A stack of three layers of electrons and holes

Fermions with the Coulomb interaction fill parallel planes, each with density 1/(πr_s²) and a neutralizing background in that plane, with no tunnelling. In Hartree units, we bound the ground-state energy per particle, ε, for d = 20, 40 and 80.

Layer | Height z | Charge | r_s | Flavours | Principal masses
1 | 0 | −1 | 40 | 2 | 1, 5
2 | d | 1 | 60 | 2 | 1, 2
3 | 2d | 1 | 30 | 1 | 5, 45

Bounds on ε are rounded outwards (lower ones down, upper ones up). Gaps and the trial's gain come from the printed numbers.

A layer with ν flavours has kinetic energy at least t = 1/(ν m r_s²), and its Fermi sea has the exchange energy −8/(3π√ν r_s), with m the masses' geometric mean and exchange reduced by the ellipse. From above, each layer is independently a sea, a polarized sea or a crystal (a polarized determinant of Gaussians on a triangular lattice). Let x be its share of the particles.

Layer | Share x | t | Exchange | Best state | Kinetic | Potential
1 | 9/29 | 0.000140 | −0.0144 | crystal | 0.00143 | −0.02627
2 | 4/29 | 0.0000982 | −0.00993 | crystal | 0.000939 | −0.01766
3 | 16/29 | 0.0000741 | −0.0263 | crystal | 0.000890 | −0.03592
So Σxt = 0.00010 and ε ≤ −0.0293.

From below (Onsager, Lieb–Narnhofer), smear each charge of layer i, and its background, over a ball of radius Rᵢ, and let zᵢⱼ be the layers' distances. By Newton's theorem that can only lower repulsion, and leaves attraction alone if Rᵢ + Rⱼ ≤ zᵢⱼ. The smeared energy is positive, once the self-energies 3x/(5R) are added. A sheet's potential is −2πn|z|, so unsmearing the backgrounds costs xᵢ⟨|zᵢⱼ + h − h′| − zᵢⱼ⟩/r_s,j² for each ordered pair of layers, h and h′ being heights in their balls. Within a layer that's 18xR/(35r_s²). For hollow shells 3/5 and 18/35 become 1/2 and 2/3.

d = 20 | 1 | 2 | 3
R | 11.7 | 8.3 | 28.3
R/r_s | 0.29 | 0.14 | 0.94
self-energy | 0.01592 | 0.00997 | 0.01170
own background | 0.00117 | 0.00016 | 0.00892
Opposite charges about touch for 1–2 (11.7 + 8.3 ≤ 20) and 1–3 (11.7 + 28.3 ≤ 40). The overlap 2–3 (8.3 + 28.3 > 20) costs 0.00016. So ε ≥ 0.00010 − 0.03759 − 0.01025 − 0.00016, which certifies −0.0479.

d = 40 | 1 | 2 | 3
R | 22.8 | 17.2 | 32.3
R/r_s | 0.57 | 0.29 | 1.1
self-energy | 0.00817 | 0.00481 | 0.01025
own background | 0.00227 | 0.00034 | 0.01018
Opposite charges about touch for 1–2 (22.8 + 17.2 ≤ 40). The overlap 2–3 costs less than 0.00001. So ε ≥ 0.00010 − 0.02323 − 0.01279 − 0.00001, which certifies −0.0360.

d = 80 | 1 | 2 | 3
R | 38 | 42 | 32
R/r_s | 0.95 | 0.70 | 1.1
self-energy | 0.00490 | 0.00197 | 0.01034
own background | 0.00379 | 0.00083 | 0.01009
Opposite charges about touch for 1–2 (38 + 42 ≤ 80). No two layers' balls overlap. So ε ≥ 0.00010 − 0.01721 − 0.01471, which certifies −0.0319.

ε ≥ | d = 20 | d = 40 | d = 80
equal shells | −0.0556 (R = 10) | −0.0362 (R = 20) | −0.0335 (R = 30)
unequal shells | −0.0448 | −0.0354 | −0.0328
unequal balls | −0.0479 | −0.0360 | −0.0319
best gap/0.0294, the trial's gain over Σxt | 53% | 21% | 8.8%